An organic radical with 19 nuclei, in a field

An electron spin 1/2 has H = 400 Sᶻ + Σ A S·I (model values, MHz) with 3 × ¹H (I = 1/2, A = 40), 3 × ¹H (I = 1/2, A = 30), 1 × ¹H (I = 1/2, A = 24), 2 × ¹H (I = 1/2, A = 3), 9 × ¹⁹F (I = 1/2, A = −10) and 1 × ¹⁴N (I = 1, A = −60). Bound the lowest energy E at M = Sᶻ + Σ Iᶻ = −13/2, −1/2 and 15/2.

Bounds are rounded outwards (lower ones down, upper ones up), and the pieces' minima and the coefficients in Hψ/ψ are rounded down. Gains and percentages come from the printed bounds.

A star of bonds has no sign problem, so by Perron–Frobenius each group's total spin K is maximal in the lowest state, K = (3/2, 3/2, 1/2, 1, 9/2, 1). Give each a piece A S·K + βSᶻ − μm, with m = Sᶻ + Kᶻ. These sum to H − μM if Σβ = 400 + 5μ, and then E ≥ μM + the sum of their minima. Their lower Breit–Rabi levels are −A/4 − μm − ½√(A²(K+½)² + 2Aβm + β²), or AK/2 ± β/2 − μm in the stretched states m = ±(K+½). With μ = 0, β = (179, 133, 76, 12, 0, 0) gives E ≥ −124.849 − 93.041 − 45.850 − 7.826 − 22.500 − 30.000 = −324.066 at every M.

Barta's bound is E ≥ min Hψ/ψ for any ψ > 0, with the off-diagonal elements made negative. View a group as 2K qubits with n up, and take ψ = Π zⁿ. To the diagonal energy, flip-flops add −Σ|A|z(2K − n)/2 with the electron up, and −Σ|A|n/(2z) with it down.

M = −13/2. The basis state Sᶻ = −1/2, Kᶻ = (3/2, −1/2, −1/2, −1, −9/2, −1) gives E ≤ −(400 + 40×3/2 − 30×1/2 − 24×1/2 − 3×1 + 10×9/2 + 60×1)/2 = −267.5. With μ = −17 the minima are:
  A = 40, β = 191.9, at m = 1: −10 + 17 − ½√(80² + 15352 + 191.9²) ≥ −114.015
  A = 30, β = 203.5, at m = −1: −7.5 − 17 − ½√(60² − 12210 + 203.5²) ≥ −115.057
  A = 24, β = 23.8, at m = −1 (stretched): 6 − 11.9 − 17 ≥ −22.900
  A = 3, β = −13.7, at m = −3/2 (stretched): 1.5 + 6.85 − 25.5 ≥ −17.150
  A = −10, β = −51.8, at m = −4: 2.5 − 68 − ½√(50² − 4144 + 51.8²) ≥ −81.619
  A = −60, β = −38.7, at m = −3/2 (stretched): −30 + 19.35 − 25.5 ≥ −36.150
So E ≥ −114.015 − 115.057 − 22.900 − 17.150 − 81.619 − 36.150 + 110.5 = −276.391. With z = (4.6, 2.5, 1.3, 0.077, 0.19, 0.87), Hψ/ψ is at least:
  electron up, Σn = 3: −272.581 + 112n₁ + 52.5n₂ + 27.6n₃ + 1.615n₄ − 4.05n₅ − 3.9n₆, least at (0, 0, 0, 0, 3, 0): −284.731
  electron down, Σn = 4: −192.5 − 24.348n₁ − 21n₂ − 21.231n₃ − 20.981n₄ − 21.316n₅ − 4.483n₆, least at (3, 0, 0, 0, 1, 0): −286.86
So E ≥ −286.86 by Barta. Diagonalizing 139 states certifies [−272.958, −272.957], with ⟨Kᶻ⟩ ≈ (1.21, −0.32, −0.43, −1.00, −4.49, −0.99).

M = −1/2. The basis state Sᶻ = −1/2, Kᶻ = (3/2, 3/2, 1/2, 1, −7/2, −1) gives E ≤ −(400 + 40×3/2 + 30×3/2 + 24×1/2 + 3×1 + 10×7/2 + 60×1)/2 = −307.5. With μ = 2.7 the minima are:
  A = 40, β = 158, at m = 1: −10 − 2.7 − ½√(80² + 12640 + 158²) ≥ −117.586
  A = 30, β = 118, at m = 1: −7.5 − 2.7 − ½√(60² + 7080 + 118²) ≥ −88.629
  A = 24, β = 67.5, at m = 0: −6 − ½√(24² + 67.5²) ≥ −41.820
  A = 3, β = 11, at m = 1/2: −0.75 − 1.35 − ½√(4.5² + 33 + 11²) ≥ −8.701
  A = −10, β = 50, at m = −4: 2.5 + 10.8 − ½√(50² + 4000 + 50²) ≥ −34.135
  A = −60, β = 9, at m = −3/2 (stretched): −30 − 4.5 + 4.05 ≥ −30.450
So E ≥ −117.586 − 88.629 − 41.820 − 8.701 − 34.135 − 30.450 − 1.35 = −322.671. With z = (3.48, 3.48, 3.48, 3.6, 2.38, 1.11), Hψ/ψ is at least:
  electron up, Σn = 9: −399.16 + 89.6n₁ + 67.2n₂ + 53.76n₃ + 6.9n₄ + 6.9n₅ + 3.3n₆, least at (0, 0, 0, 2, 5, 2): −344.26
  electron down, Σn = 10: −192.5 − 25.748n₁ − 19.311n₂ − 15.449n₃ − 1.917n₄ + 2.899n₅ + 2.972n₆, least at (3, 3, 1, 2, 1, 0): −344.061
So E ≥ −344.26 by Barta. Diagonalizing 568 states certifies [−311.6566, −311.6565], with ⟨Kᶻ⟩ ≈ (1.49, 1.49, 0.50, 1.00, −3.50, −0.99).

M = 15/2. The basis state Sᶻ = −1/2, Kᶻ = (3/2, 3/2, 1/2, 1, 9/2, −1) gives E ≤ −(400 + 40×3/2 + 30×3/2 + 24×1/2 + 3×1 − 10×9/2 + 60×1)/2 = −267.5. With μ = 9 the minima are:
  A = 40, β = 130, at m = 1: −10 − 9 − ½√(80² + 10400 + 130²) ≥ −110.788
  A = 30, β = 98, at m = 1: −7.5 − 9 − ½√(60² + 5880 + 98²) ≥ −85.573
  A = 24, β = 59, at m = 0: −6 − ½√(24² + 59²) ≥ −37.848
  A = 3, β = 9, at m = 1/2: −0.75 − 4.5 − ½√(4.5² + 27 + 9²) ≥ −10.913
  A = −10, β = 114, at m = 4: 2.5 − 36 − ½√(50² − 9120 + 114²) ≥ −73.425
  A = −60, β = 35, at m = −3/2 (stretched): −30 − 17.5 + 13.5 ≥ −34.000
So E ≥ −110.788 − 85.573 − 37.848 − 10.913 − 73.425 − 34.000 + 67.5 = −285.047. With z = (7.17, 9.89, 12.6, 108, 33.7, 1.19), Hψ/ψ is at least:
  electron up, Σn = 17: −2745.85 + 163.4n₁ + 163.35n₂ + 163.2n₃ + 163.5n₄ + 163.5n₅ + 5.7n₆, least at (3, 3, 1, 2, 6, 2): −283
  electron down, Σn = 18: −192.5 − 22.79n₁ − 16.517n₂ − 12.953n₃ − 1.514n₄ + 4.851n₅ + 4.789n₆, least at (3, 3, 1, 2, 7, 2): −282.867
So E ≥ −283 by Barta. Diagonalizing 68 states certifies [−272.1971, −272.1970], with ⟨Kᶻ⟩ ≈ (1.49, 1.49, 0.50, 1.00, 4.50, −0.99).

Each bound's distance from the upper end of E's enclosure, relative to that end's gain below the basis state. The last two bounds optimize a log ψ that is quadratic in the n's:
M | gain | pieces | Barta | quadratic, lower | quadratic, upper
−13/2 | 5.457 | 63% | 255% | −273.69 (13%) | −272.935 (0.40%)
−1/2 | 4.1565 | 265% | 784% | −313.38 (41%) | −311.6529 (0.087%)
15/2 | 4.697 | 274% | 230% | −272.1993 (0.049%) | −272.1967 (<0.01%)